The dipole moment μ_z of o-benzyne from energy bounds alone

o-Benzyne, C₆H₄, has the SMILES C1#CC=CC=C1, whose order numbers its heavy atoms. It is held planar, with these (y, z) in Å and their images under y → −y: C1 (−0.63, 1.55), C3 (1.46, 0.45), C4 (0.70, −0.75), H on C3 (2.55, 0.45), H on C4 (1.23, −1.70). Ĥ is the Coulomb Hamiltonian of 8 electrons (32 more are frozen) in 9 orbitals: 1b₁² 10a₁² 2b₁² 1a₂² of Hartree–Fock (RHF) in cc-pVDZ, and the span of their 5 most occupied MP2 natural virtuals. Its rounded integrals define a finite-basis problem, not the continuum one. Energies are in mEh, with totals counted from E(RHF) = −229.404 Eh. The Fock levels are 1b₁ −524, 10a₁ −370, 2b₁ −352, 1a₂ −350, 3b₁ 154, 8b₂ 158, 2a₂ 201, 3a₂ 470 and 11a₁ 689. Percentages are uncertified weights of vectors in excitations i → a of the RHF determinant (only the largest are listed).

ψ is the lowest of 1374 ¹A₁ states (in C₂v), and A is the dipole moment μ_z, Σqz over all charges q, about the centre of nuclear charge (in D). Operators are projected on these states. Enclose ⟨A⟩ in ψ from the concavity of the lowest energy of Ĥ + λA, using a sharp floor under the second level and these trial states, found anew at each λ in fixed orbitals: configuration interaction truncated by excitation rank. Bounds are rounded outwards. Widths are taken from the printed bounds; other table entries, intermediate steps and diagnostics use unrounded values.

As exceptions, the worked example's bounds on ⟨A⟩, its δ, each λ* and ratios quoted in the text come from the printed numbers. The Ritz bound U is rounded up, and Temple's L down.

Shell by shell, RHF gives 12.730 (frozen electrons) − 2×1.132 (1b₁) − 2×5.927 (10a₁) + 2×0.237 (2b₁) − 2×0.396 (1a₂) ≈ −1.71. A's spectrum lies between A₋ = −36.4 and A₊ = 30.3. With ψ as a trial state, the lowest ¹A₁ level of Ĥ + λ(A + 1.7) obeys E₀(λ) ≤ E₀(0) + λ(⟨A⟩ + 1.7). So ⟨A⟩ is enclosed by a Ritz bound U ≥ E₀(0) and Temple's L = E − σ²/(β − E) ≤ E₀(±λ), where E and σ are a trial state's mean energy and spread. β is the second level (at λ = 0, 47% 2b₁ → 3b₁) rounded down, and is proved by an untimed Cholesky factorization after lifting the lowest state. λ is in mEh per D.

CISDT (277 functions) has U = −111.5. At λ = 20, L = −142.70 − 113.09²/(70 + 142.70) ≈ −202.9, so ⟨A⟩ ≥ −1.7 + (−202.9 + 111.5)/20 ≈ −6.3. At λ = −20, L = −141.77 − 106.65²/(83 + 141.77) ≈ −192.4, so ⟨A⟩ ≤ −1.7 + (−111.5 + 192.4)/20 ≈ 2.4.
λ | E | σ | β | L | ⟨A⟩
−100 | −859.1 | 191 | −884 | none | –
−50 | −303.1 | 103 | −27 | −341.7 | ≤ 3.0
−20 | −141.8 | 107 | 83 | −192.4 | ≤ 2.4
−10 | −118.9 | 116 | 95 | −181.5 | ≤ 5.3
−5 | −113.3 | 119 | 96 | −180.8 | ≤ 12.2
0 | −111.6 | 121 | 96 | −181.7 | –
5 | −113.6 | 121 | 93 | −184.4 | ≥ −16.3
10 | −119.5 | 120 | 87 | −188.9 | ≥ −9.5
20 | −142.7 | 113 | 70 | −202.9 | ≥ −6.3
50 | −305.1 | 98.7 | −115 | −356.4 | ≥ −6.6
100 | −1097.8 | 243 | −929 | −1446.6 | ≥ −15.1

Summed over excited states, the uncertified curvature −E₀″(0) is χ = 2×0.582²/218 (47% 2b₁ → 3b₁) + 2×1.12²/344 (26% 1b₁ → 3b₁) + 2×4.83²/380 (47% 1a₂ → 2a₂) + 2×0.795²/392 (64% 10a₁ 2b₁ → 8b₂ 2a₂) + … ≈ 0.141. If the uncertainty δ = U − L(0) = 70.2 and χ stayed constant, ±λ would give a width of 2δ/λ + χλ, which is least, 8.9, at λ* = √(140.4/0.141) ≈ 32. Of the actual 8.7, rounding aside, about 55% comes from the errors of L, 33% from curvature and the rest from the error of U.

For each trial space, trying round λ in a range set by λ*, the excitation gap and A's spread, and with the width in units of 0.0663, the distance from RHF's −1.7059 to the uncertified true −1.7722:
trial | dimension | ms each | δ | λ* | best λ tried | lower | upper | width
RHF | 1 | <0.1 | 1100 | 120 | ±20 | A₋ | A₊ | 1000
CISD | 67 | 0.4 | 86 | 35 | ±20 | −9 | 5 | 210
CISDT | 277 | 4 | 70 | 32 | ±20 | −6.3 | 2.4 | 130
CISDTQ | 720 | 35 | 5.2 | 8.6 | ±10 | −3.1 | −0.5 | 39
CISDTQ5 | 1119 | 130 | 3.3 | 6.8 | ±5 | −2.8 | −0.7 | 32
CISDTQ56 | 1328 | 200 | 0.054 | 0.88 | ±1 | −1.90 | −1.64 | 3.9

From CISDT to CISDTQ56, δ shrinks 1300-fold and the width 33-fold. Every interval contains the RHF value, −1.706, so the direction of the correlation shift is not decided. ⟨A⟩ is negative, as CISDTQ is the first to prove. Of the uncertified shift, −0.0663, changes of occupation (chiefly 10a₁ −0.108, 2b₁ −0.081, 1a₂ −0.088, 3b₁ +0.092 and 8b₂ +0.103) supply −0.0751. The other 0.0088 is off-diagonal, A_pq times the density matrix, with its largest terms from 1a₂–2a₂ (2×3.25×0.0209 ≈ 0.14), 2b₁–3b₁ (2×3.28×(−0.0172) ≈ −0.11) and 2a₂–3a₂ (2×4.20×(−0.00424) ≈ −0.036).